Heat-bath dynamics of the paths of a 3-state Markov chain

A doubly infinite sequence of the letters a, b, c is a stationary Markov chain, whose transition matrix is [[2,1,1], [2,0,2], [1,1,2]]/4. At rate 1 each site is redrawn given all the others. Bound the generator's gap Δ in equilibrium.

All bounds are rounded outwards (lower ones down, upper ones up). The percentage width comes from the printed bounds, as does the percentage after “at least”, which is rounded down.

Minus the generator is H = Σhᵢ, with projectors hᵢ = 1 − (conditional average over site i). In each context, with a dot for that site, the odds of a:b:c are
4:2:1 in a·a
2:0:1 in a·b b·a
1:1:1 in a·c c·a
1:0:1 in b·b
1:0:2 in b·c c·b
1:2:4 in c·c
The moves connect all fillings of 2 or more sites, so only constants are invariant.

Path coupling gives Δ ≥ κ if a one-site difference between two copies always heals faster, by κ, than it spreads. The same update rule extends to forbidden configurations, so the copies may pass through those. The difference heals at rate 1, and spreads at the total variation by which it shifts a neighbour's law. When the site beyond is a, b, c, that is:
difference | either side | worst total
a/b | 2/7, 1/6, 1/3 | 2/3
a/c | 5/21, 1/3, 5/21 | 2/3
b/c | 1/3, 1/6, 2/7 | 2/3
So κ = 1 − 2/3 = 1/3.

On 2 free sites (in parentheses) between fixed ones, the slowest blocks of H are
a(aa,ab,ac,ba,bc,ca,cb,cc)a (and 1 more with this spectrum): [[18,−6,−3,−6,0,−3,0,0], [−12,22,−3,0,0,0,−7,0], [−12,−6,32,0,−7,0,0,−7], [−12,0,0,22,−7,−3,0,0], [0,0,−7,−14,28,0,0,−7], [−12,0,0,−6,0,32,−7,−7], [0,−14,0,0,0,−7,28,−7], [0,0,−7,0,−7,−7,−7,28]]/21, characteristic polynomial x(x − 2)³(63x² − 120x + 53)(63x² − 132x + 65), eigenvalues 0, (20 − √29)/21, (22 − √29)/21, (20 + √29)/21, (22 + √29)/21, …
a(aa,ab,ac,ba,bc,ca,cb,cc)c (and 1 more with this spectrum): [[23,−7,−7,−6,0,−3,0,0], [−7,21,−7,0,0,0,−7,0], [−7,−7,28,0,−7,0,0,−7], [−12,0,0,29,−14,−3,0,0], [0,0,−7,−7,21,0,0,−7], [−12,0,0,−6,0,36,−6,−12], [0,−14,0,0,0,−3,29,−12], [0,0,−7,0,−7,−3,−6,23]]/21, eigenvalues 0, 2/3, 17/21, 25/21, 4/3, …
b(aa,ac,ca,cc)b: [[2,−1,−1,0], [−2,4,0,−2], [−2,0,4,−2], [0,−1,−1,2]]/3, eigenvalues 0, 2/3, 4/3, 2

A short certificate, checked exactly, is M = {h₁,h₂} + ΣᵢΣ_P aᵢ(P) Pᵢ ≥ 0, where h = ΣP, with one projector P for each context:
context | a₁, a₂ | 1 − Σa
a·a, a·b, a·c, b·a, b·c, c·a, c·b, c·c | 1/3, 1/3 | 1/3
b·b | 1/2, 1/6 | 1/3
The anticommutators have total weight 1 at distance 1, as in H², and farther terms commute and have products ≥ 0. So the translates of M add up to at most H² − (1/3)H, and Δ ≥ 1/3.

The transfer matrix on a, b, c is [[2,1,1], [2,0,2], [1,1,2]]/4. From (4x + 1)(4x − 1)(x − 1) = 0 its top eigenvalue is 1, with left vector (2, 1, 2) and right (1, 1, 1). So P(aa) = 1/5, P(ab) = 1/10, P(ac) = 1/10, P(ba) = 1/10, P(bc) = 1/10, P(ca) = 1/10, P(cb) = 1/10, P(cc) = 1/5.

Upper bounds. A test function Σₓe^(ikx)uₓ gives Δ ≤ f/S, its Dirichlet form over its variance, per site. Below, [w] is 1 where the string w occurs and 0 elsewhere. For u = [b] at k = π, f sums probability × rate × |change|² over one direction of each move that contributes: a(b→a)a 1/20 × 4/7 × 1; a(b→a)c 1/20 × 1/3 × 1; a(c→b)a 1/40 × 2/7 × 1; a(c→b)c 1/20 × 1/3 × 1; c(b→a)a 1/20 × 1/3 × 1; c(b→a)c 1/20 × 1/7 × 1; c(c→b)a 1/20 × 1/3 × 1; c(c→b)c 1/10 × 2/7 × 1. S is the Fourier sum of the covariances at all distances. The best few distinct bounds from each length of string, with k the best multiple of π/2 or π/3 for each u:
u | mean | covariance at distance 0, 1, … | k | S | f | Δ ≤
[a] | 2/5 | 6/25, 1/25, 3/200 | 0 | 134/375 | 353/1680 | 0.589
[b] | 1/5 | 4/25, −1/25, 1/100 | π | 4/15 | 29/210 | 29/56
[a] − [b] | 1/5 | 14/25, −1/25, 7/200 | π | 18/25 | 817/1680 | 0.676
[a] − [c] | 0 | 4/5, 1/5, 1/20 | 0 | 4/3 | 59/84 | 59/112
[aa] | 1/5 | 4/25, 3/50, 1/100 | 0 | 116/375 | 19/70 | 0.878
[ab] | 1/10 | 9/100, −1/100, 1/400 | π | 7/60 | 193/1680 | 193/196
[aaa] | 1/10 | 9/100, 1/25, 3/200 | 0 | 311/1500 | 17/70 | 1.18
[aab] | 1/20 | 19/400, −1/400, −1/400 | 2π/3 | 7/130 | 131/1680 | 1.45
Optimizing u on 2, 3, 4, 5, 6 sites (5, 14, 38, 104, 284 parameters, 0.5 s) gives Δ ≤ 29/56, 0.509700, 0.509687, 0.509686, 0.509686 at k = π.

Lower bounds. Let εₘ be the least nonzero level of m consecutive terms with the worst fixed boundary. Terms more than 1 apart commute, so their products are ≥ 0, and ‖h‖ ≤ 1. Squaring the block and adding its translates, as Knabe did, then gives Δ ≥ (mεₘ − 1)/(m − 1). Gosset and Mozgunov's weights j(m + 1 − j) on the terms give (35/32)(ε₅ − 1/7) at m = 5. More flexibly, a semidefinite program makes Σᵢⱼhᵢhⱼ/(m − |i − j|) − γΣhᵢ/m + Y⊗1 − 1⊗Y ≥ 0 on the block, where Y acts on the excited states of m − 1 terms, within each class of strings that they connect. Over all translates Y cancels and only distant products are missing, so H² ≥ γH and Δ ≥ γ.
m | largest matrix | εₘ ≥ | that boundary | Knabe | Gosset–Mozgunov | unknowns in Y | γ | seconds
2 | 8 | 2/3 | a…c | 1/3 | 1/3 | 17 | 0.370 | 0.04
3 | 22 | 0.6073 | a…a | 0.410 | 0.426 | 178 | 0.5004 | 0.1
4 | 60 | 0.5747 | a…c | 0.432 | 0.446 | 1470 | 0.509633 | 1
5 | 164 | 0.5575 | a…a | 0.446 | 0.453 | – | not run | 0.07

What mattered at m = 4. Each version of that inequality is limited by a worst block state (uncertified), whose products at distance 0, 1, … add up to about the best γ, in units of its energy. With Y = 0 it has 16, 34, 34, 16% of its energy on successive terms (averaged over degenerate states), whereas Y forces equal shares.
version | % of its energy in the leading contexts | products by distance | γ
Y = 0 | a·a: 24, c·c: 24, a·c: 24, c·a: 24, the rest: 4 | 1.000, −0.576, 0.017, ≈0 | 0.440
no products beyond distance 1 | a·a: 25, c·c: 25, a·c: 25, c·a: 25, the rest: <1 | 1.000, −0.560 | 0.439
full | a·a: 26, c·c: 26, a·c: 24, c·a: 24, the rest: <1 | 1.000, −0.510, 0.020, ≈0 | 0.509633

So 0.509633 ≤ Δ ≤ 0.509686, a width of 0.010% of the upper bound. The level ε₅ exceeds Δ by at least 9.3%.